A sum of squares for a Heisenberg magnet on an octahedron

Site i has spin sᵢ and spin vector Sᵢ (ħ = 1). Enclose the lowest eigenvalue E₀ of
  (a) H = 2S₁·S₂ + S₁·S₃ + 2S₁·S₄ + 2S₁·S₅ + 2S₂·S₃ + 2S₂·S₄ + 2S₂·S₆ + 2S₃·S₅ + S₃·S₆ + 2S₄·S₅ + S₄·S₆ + 2S₅·S₆, with all spins 1/2
  (b) H = 2S₁·S₂ + 2S₁·S₃ + 2S₁·S₄ + 2S₁·S₅ + 2S₂·S₃ + 2S₂·S₄ − S₂·S₆ − S₃·S₅ − S₃·S₆ + 2S₄·S₅ + 2S₄·S₆ + 2S₅·S₆, with all spins 1/2

Bounds are rounded outwards (lower ones down, upper ones up). Percentages come from the rounded numbers as printed.

(a) The aim is to write the energy as a constant plus squares A†A, whose means cannot be negative. Write [i j] for 4Sᵢ·Sⱼ. For spins ½, [i j]² = 3 − 2[i j] and [i j][j k] + [j k][i j] = 2[i k]. H is unchanged by the site permutations (2 5) and (1 4)(3 6). Average the ground state over the group that these generate, and write ≃ between operators that then have equal means. Let K = 4H ≃ 8[1 2] + 2[1 3] + 2[1 4] + 8[2 3] + [3 6], and take
  A₁ = 8 + 2[2 3] − 3[3 4] + 2[3 5]
    A₁² = 115 + 24[2 3] − 66[3 4] + 24[3 5] − 12[2 4] + 8[2 5] − 12[4 5] ≃ 115 + 48[2 3] − 66[1 6] − 24[1 2] + 8[2 5]
  A₂ = 3 + [1 2] + [1 4] + [2 4]
    A₂² = 18 + 6[1 2] + 6[1 4] + 6[2 4] ≃ 18 + 12[1 2] + 6[1 4]
  A₃ = 9 + 3[1 5] + 4[2 5] + 3[3 5] + 3[4 5] + 3[5 6]
    A₃² = 237 + 36[1 5] + 40[2 5] + 36[3 5] + 36[4 5] + 36[5 6] + 24[1 2] + 18[1 3] + 18[1 4] + 18[1 6] + 24[2 3] + 24[2 4] + 24[2 6] + 18[3 4] + 18[3 6] + 18[4 6] ≃ 237 + 120[1 2] + 40[2 5] + 120[2 3] + 36[1 3] + 18[1 4] + 36[1 6] + 18[3 6]
Let W = A₁² + 6A₂² + 2A₃², and compare it with the energy term by term:
operator | coefficient in W | in 36K
[1 2] | −24 + 6·12 + 2·120 = 288 | 288
[1 3] | 2·36 = 72 | 72
[1 4] | 6·6 + 2·18 = 72 | 72
[2 3] | 48 + 2·120 = 288 | 288
[3 6] | 2·18 = 36 | 36
[1 6] | −66 + 2·36 = 6 | 0
[2 5] | 8 + 2·40 = 88 | 0
1 | 115 + 6·18 + 2·237 = 697 | 0
So 36K ≃ W − 697 − 6[1 6] − 88[2 5]. As ⟨W⟩ ≥ 0 and each bracket is −3 or 1, 4E₀ ≥ (−697 − 6 − 88)/36 = −791/36 ≥ −21.9723.

For an upper bound, take 2a − b − c, where a = (1,4)(2,3)(5,6), b = (1,2)(3,6)(4,5), c = (1,4)(2,6)(3,5) are products of singlets (↑↓ − ↓↑)/√2. Between two of them, Sᵢ·Sⱼ is −3/4 or 3/4 times the overlap if their bonds link i to j in an odd or even number of steps, and otherwise 0. So
  ⟨a|H|a⟩ = (3/4)(−2 − 2 − 2) = −9/2
  ⟨a|b⟩ = 1/4, ⟨a|H|b⟩ = (3/16)(−2 + 1 − 2 + 2 − 2 + 2 + 2 + 2 − 1 − 2 + 1 − 2) = −3/16
  ⟨a|c⟩ = −1/2, ⟨a|H|c⟩ = (−3/8)(−2 − 2 − 2 − 2 + 1 − 2) = 27/8
  ⟨b|H|b⟩ = (3/4)(−2 − 1 − 2) = −15/4
  ⟨b|c⟩ = 1/4, ⟨b|H|c⟩ = (3/16)(−2 − 1 − 2 + 2 + 2 + 2 − 2 − 2 − 1 − 2 − 1 + 2) = −15/16
  ⟨c|H|c⟩ = (3/4)(−2 − 2 − 2) = −9/2
and ⟨H⟩ = [4·(−9/2) − 4·(−3/16) − 4·(27/8) − 15/4 + 2·(−15/16) − 9/2]/[4 − 4·(1/4) − 4·(−1/2) + 1 + 2·(1/4) + 1] = −5.45.

Hence −5.4931 ≤ E₀ ≤ −5.45, a gap of 0.79% of the trial energy's depth below the spectrum's mean (at 0). Numerically (uncertified) E₀ ≈ −5.4571, so the lower bound has 84% of the slack.

(b) H is unchanged by the site permutation (1 4)(2 5)(3 6). Average the ground state over the group that this generates, and write ≃ between operators that then have equal means. Let K = 4H ≃ 4[1 2] + 4[1 3] + 2[1 4] + 4[1 5] + 4[2 3] − 2[2 6] − [3 6], and take
  A₁ = 11 + 2[1 2] + 3[1 3] + 2[1 4] + 3[1 5]
    A₁² = 199 + 36[1 2] + 48[1 3] + 36[1 4] + 48[1 5] + 12[2 3] + 8[2 4] + 12[2 5] + 12[3 4] + 18[3 5] + 12[4 5] ≃ 199 + 48[1 2] + 48[1 3] + 36[1 4] + 56[1 5] + 12[2 3] + 12[2 5] + 12[1 6] + 18[2 6]
  A₂ = 8 + 2[2 3] + [2 4] − [2 5] − 2[2 6]
    A₂² = 94 + 24[2 3] + 14[2 4] − 18[2 5] − 40[2 6] + 4[3 4] − 4[3 5] − 8[3 6] − 2[4 5] − 4[4 6] + 4[5 6] ≃ 94 + 28[2 3] + 14[1 5] − 18[2 5] − 44[2 6] + 4[1 6] − 8[3 6] − 2[1 2] − 4[1 3]
  A₃ = 3 + [1 2] + [1 3] + [2 3]
    A₃² = 18 + 6[1 2] + 6[1 3] + 6[2 3]
  A₄ = 2[1 6] + 3[2 6] + 2[3 6] + [4 6] + [5 6]
    A₄² = 57 − 8[1 6] + 12[1 2] + 8[1 3] + 4[1 4] + 4[1 5] − 18[2 6] + 12[2 3] + 6[2 4] + 6[2 5] − 8[3 6] + 4[3 4] + 4[3 5] − 2[4 6] + 2[4 5] − 2[5 6] ≃ 57 − 4[1 6] + 14[1 2] + 6[1 3] + 4[1 4] + 10[1 5] − 14[2 6] + 10[2 3] + 6[2 5] − 8[3 6]
Let W = A₁² + A₂² + 5A₃² + A₄²:
operator | in W | in 20K
[1 2] | 48 − 2 + 5·6 + 14 = 90 | 80
[1 3] | 48 − 4 + 5·6 + 6 = 80 | 80
[1 4] | 36 + 4 = 40 | 40
[1 5] | 56 + 14 + 10 = 80 | 80
[2 3] | 12 + 28 + 5·6 + 10 = 80 | 80
[2 6] | 18 − 44 − 14 = −40 | −40
[3 6] | −8 − 8 = −16 | −20
[2 5] | 12 − 18 + 6 = 0 | 0
[1 6] | 12 + 4 − 4 = 12 | 0
1 | 199 + 94 + 5·18 + 57 = 440 | 0
So 20K ≃ W − 440 − 10[1 2] − 4[3 6] − 12[1 6]. Thus 4E₀ ≥ (−440 − 10 − 4 − 12)/20 = −233/10 = −23.3.

For an upper bound, take 3a + 3b + c, where a = (1,3)(2,4)(5,6), b = (1,5)(2,3)(4,6), c = (1,6)(2,5)(3,4). So
  ⟨a|H|a⟩ = (3/4)(−2 − 2 − 2) = −9/2
  ⟨a|b⟩ = 1/4, ⟨a|H|b⟩ = (3/16)(2 − 2 − 2 − 2 − 2 − 2 − 1 − 1 + 1 + 2 − 2 − 2) = −33/16
  ⟨a|c⟩ = −1/4, ⟨a|H|c⟩ = (−3/16)(−2 − 2 + 2 + 2 + 2 − 2 − 1 + 1 − 1 + 2 − 2 − 2) = 9/16
  ⟨b|H|b⟩ = (3/4)(−2 − 2 − 2) = −9/2
  ⟨b|c⟩ = −1/4, ⟨b|H|c⟩ = (−3/16)(2 − 2 + 2 − 2 − 2 + 2 + 1 − 1 − 1 − 2 − 2 + 2) = 9/16
  ⟨c|H|c⟩ = (3/4)(0) = 0
and ⟨H⟩ = [9·(−9/2) + 18·(−33/16) + 6·(9/16) + 9·(−9/2) + 6·(9/16)]/[9 + 18·(1/4) + 6·(−1/4) + 9 + 6·(−1/4) + 1] = −891/164 ≤ −5.4329.

Hence −5.825 ≤ E₀ ≤ −5.4329, a gap of 7.2% of the trial energy's depth below the spectrum's mean (at 0). Numerically E₀ ≈ −5.5014, so the lower bound has 83% of the slack.